Band bottom of a hexagonal array of quantum dots with space group P3̄m1

A particle in the infinite continuum has H = −∇²/(4π²) + V. The cell is spanned by two unit vectors 120° apart and a perpendicular one of length 1. With centres in fractional coordinates, V = −1 in balls of radius 0.32 centred at (1/3, 2/3, 0.2) and (2/3, 1/3, 0.8); and V = 0 elsewhere. Bound its least energy E₀.

Bounds are rounded outwards (lower ones down, upper ones up), and each term in a sum's upper bound is rounded up. Percentage widths come from the printed numbers.

The balls fill f = 2×(4π/3)×0.32³/(√3/2) ≈ 0.316984 of the cell. So ⟨V⟩ ≈ −0.316984, its variance is σ² ≈ 0.2165, and −1 ≤ E₀ ≤ −0.3169. Wave vectors are listed in the reciprocal basis, so exp(2πi G·r) is periodic for integers G = (h, j, l), and |G|² = (4/3)[h² + hj + j² + 0.75l²]. The ground state is periodic, and every wave but the constant has kinetic energy t = |G|² ≥ 1. Temple's bound is ⟨V⟩ − σ²/(1 − 1 − ⟨V⟩) ≥ −1.000, no better than min V. Capping all those t at 1 lowers H to 1 + V minus the projector on the constant. So E is a lower bound if 1 + V − E is positive, with harmonic mean at least 1. At E = −0.5631 that mean is 1/(0.316984/0.5631 + 0.683016/1.5631) ≈ 1.00011.

The Fourier coefficients are V(G) = V f F S, where F = 3(sin x − x cos x)/x³ at x = 2π|G| × radius, and S is the mean of exp(−2πi G·r) over the centres. Let w sum |V(G)|² over a set of equivalent G, so that by Parseval the w total σ². Off the constant, H ≥ t − 1, so by the Schur complement any E below 0 with Σ w/(t − 1 − E) ≤ ⟨V⟩ − E is a lower bound. Try E = −0.4566, with F and w calculated from unrounded values:

G | count | t | x | F | S | w | w/(t − 0.5434) ≤
(0, 0, 1) | 2 | 1 | 2.01 | 0.650 | 0.309 | 0.008106 | 0.01776
(1, 0, 0) | 6 | 4/3 | 2.32 | 0.555 | −0.5 | 0.04643 | 0.05878
(1, 0, 1) | 6 | 7/3 | 3.07 | 0.325 | −0.978 | 0.060751 | 0.03395
(0, 1, 1) | 6 | 7/3 | 3.07 | 0.325 | 0.669 | 0.02843 | 0.01589
(1, 1, 0) | 6 | 4 | 4.02 | 0.083 | 1 | 0.00412 | 0.00120
(0, 0, 2) | 2 | 4 | 4.02 | 0.083 | −0.809 | 0.000900 | 0.00027
(1, 1, 1) | 12 | 5 | 4.50 | −0.0004 | 0.309 | 1.48×10⁻⁸ | 0.00001
(2, 0, 0) | 6 | 16/3 | 4.64 | −0.020 | −0.5 | 6.21×10⁻⁵ | 0.00002
(1, 0, 2) | 6 | 16/3 | 4.64 | −0.020 | −0.105 | 2.71×10⁻⁶ | 0.00001
(0, 1, 2) | 6 | 16/3 | 4.64 | −0.020 | 0.914 | 0.000207 | 0.00005

The remaining 0.0675, or 31% of σ², has t ≥ 19/3 and adds at most 0.01166. The total, 0.13960, is under ⟨V⟩ − E ≥ 0.13961, so E₀ ≥ −0.4566, which beats −0.5631.

In real space, cut out a ball of radius 0.351 around each dot, with a free (Neumann) wall, which can only lower the energy. These don't overlap, and H ≥ 0 between them. At E = −0.7715 the radial solution sin(qr)/r has q ≈ 3.003, no node, and u′/u ≈ −1.027 at r = 0.32. The outer solution, with decay rate 5.519 and no slope at the wall, has the lower value −1.028 there. Joined, they make a positive u with Hu ≥ Eu, so E₀ ≥ −0.7715, which is no better than −0.4566.

Now keep all waves below t = Λ, and write [g] for a function's matrix in them. Schur's bound subtracts ([V²] − [V]²)/(Λ − 1 − E) from [V]. Capping the kinetic energy at Λ replaces [V] by [1/(Λ + V − E)]⁻¹ − Λ + E, since a positive g is at least [1/g]⁻¹. Either way, E is a lower bound if t plus that matrix has no eigenvalue below E.

waves | Λ | Ritz (upper) | Schur | capped | width/(⟨V⟩ − E₀) | time
1 | 1 | −0.31 | −0.66 | −0.57 | 271% | 3 ms
21 | 4 | −0.405 | −0.432 | −0.428 | 24% | 5 ms
59 | 19/3 | −0.409 | −0.422 | −0.421 | 13% | 8 ms
145 | 12 | −0.4118 | −0.4161 | −0.4159 | 4.3% | 29 ms
405 | 25 | −0.4126 | −0.4141 | −0.4141 | 1.6% | 0.2 s
1057 | 44 | −0.41297 | −0.41353 | −0.41353 | 0.58% | 2.9 s

So −0.41353 ≤ E₀ ≤ −0.41297. The table's percentages take ⟨V⟩ − E₀ as 0.095986. From 145 waves on, the width falls about as Λ^−1.5. The Ritz state has kinetic energy 0.10, and 51% of its weight in the balls, which fill 32%.

Second-order perturbation theory has Σw/t ≈ 0.00811 + 0.03482 + 0.02604 + 0.01218 + 0.00103 + 0.00023 + 3×10⁻⁹ + 0.00001 + 5×10⁻⁷ + 0.00004, plus at most 0.01066. Its energy, in [−0.4102, −0.3994], is provably too high.

At other strengths:

V scaled by | ⟨V⟩ | capped, one wave | E₀ from 405 waves
−1 | 0.3170 | 0.1735 | [0.24323, 0.24420]
0.25 | −0.0792 | −0.0940 | [−0.08490, −0.08481]
1 | −0.3170 | −0.5631 | [−0.4141, −0.4126]
4 | −1.2679 | −3.3757 | [−2.629, −2.613]